A particle in a convex hexagon

The vertices are A(0, 0), B(3, 0), C(3, 1), D(2, 3), E(1, 3) and F(0, 1). Bound the lowest eigenvalue λ of the continuum −∇² with hard walls.

Bounds are rounded outwards (lower ones down, upper ones up), and mean energies are rounded up. Gaps and errors come from the printed bounds.

Each side has a linear function d that vanishes on it, and a point's distance from it is d/|∇d|.

side | function | length | value at (3/2, 3/2) | length/distance
AB | d₁ = y | 3 | 3/2 | 2
BC | d₂ = 3 − x | 1 | 3/2 | 2/3
CD | d₃ = 7 − 2x − y | √5 | 5/2 | 2
DE | d₄ = 3 − y | 1 | 3/2 | 2/3
EF | d₅ = 2x + 1 − y | √5 | 5/2 | 2
FA | d₆ = x | 1 | 3/2 | 2/3

The area is S = 7, the perimeter P = 10.472, and the last column adds up to Q = 8.0000. As 2d₁ + d₃ + d₅ = 8, the inradius is R ≤ 8/(2 + √5 + √5) ≤ 1.237. With j = 2.4048255… the first zero of J₀, the classical inequalities for convex regions give:

name | inequality | bound
Hersch | λ ≥ (π/2R)² | 1.612
Makai | λ ≥ (πP/4S)² | 1.380
Faber–Krahn | λ ≥ πj²/S | 2.595
Pólya–Szegő | λ ≤ j²Q/2S | 3.305
Pólya | λ ≤ (πP/2S)² | 5.523

Next, |∇ψ|² = (∂yψ)² + (∂xψ)². The longest chords in these directions are 3×(0, 1) (between E and (1, 0)) and 3×(1, 0) (between F and C). On a chord t×v, the squared derivative along v costs at least π²/t², so λ ≥ π²(1/9 + 1/9) ≥ 2.193.

Barta's bound is the infimum of −∇²φ/φ for a positive φ. With φ = d₁ d₂^0.2 d₃^0.8 d₄^0.5 d₅^0.8 d₆^0.2 that ratio is

0.16/d₂² + 0.8/d₃² + 0.25/d₄² + 0.8/d₅² + 0.16/d₆² + 1.6/(d₁d₃) + 1/(d₁d₄) + 1.6/(d₁d₅) − 0.64/(d₂d₃) + 0.64/(d₂d₅) + 0.08/(d₂d₆) − 0.8/(d₃d₄) + 3.84/(d₃d₅) + 0.64/(d₃d₆) − 0.8/(d₄d₅) − 0.64/(d₅d₆).

Exact Bernstein coefficients on 8 triangles show it to be at least 2.01. At (1.5, 1.4), where d = (1.4, 1.5, 2.6, 1.6, 2.6, 1.5), it is 2.021. This bound is below Faber–Krahn's.

Crouzeix–Raviart elements prove λ₂ ≥ 6.69, so Temple's bound is mean − variance/(6.69 − mean). The trial states are d₁d₂d₃d₄d₅d₆ times a polynomial. The mean energy and variance below belong to the polynomial that is best for Temple, and Rayleigh's upper bound has its own.

degree | terms | mean | variance | Temple | Rayleigh | gap/Rayleigh | time
0 | 1 | 3.378 | 7.333 | 1.163 | 3.378 | 66% | 7 ms
1 | 3 | 3.0171 | 3.01 | 2.197 | 3.012 | 27% | 8 ms
2 | 6 | 3.0956 | 3.026 | 2.253 | 2.961 | 24% | 10 ms
4 | 15 | 3.216 | 2.402 | 2.524 | 2.931 | 14% | 20 ms
6 | 28 | 3.503 | 2.66 | 2.668 | 2.924 | 8.8% | 30 ms
8 | 45 | 3.638 | 2.74 | 2.740 | 2.9208 | 6.2% | 50 ms

Lehmann–Goerisch with 656 quintic finite-element functions gives 2.918261 ≤ λ ≤ 2.918263. Measured from the latter, Temple's error at degree 8 is about 70 times Rayleigh's. At F, with 153.4°, ψ grows as r^1.17, but these polynomials as r².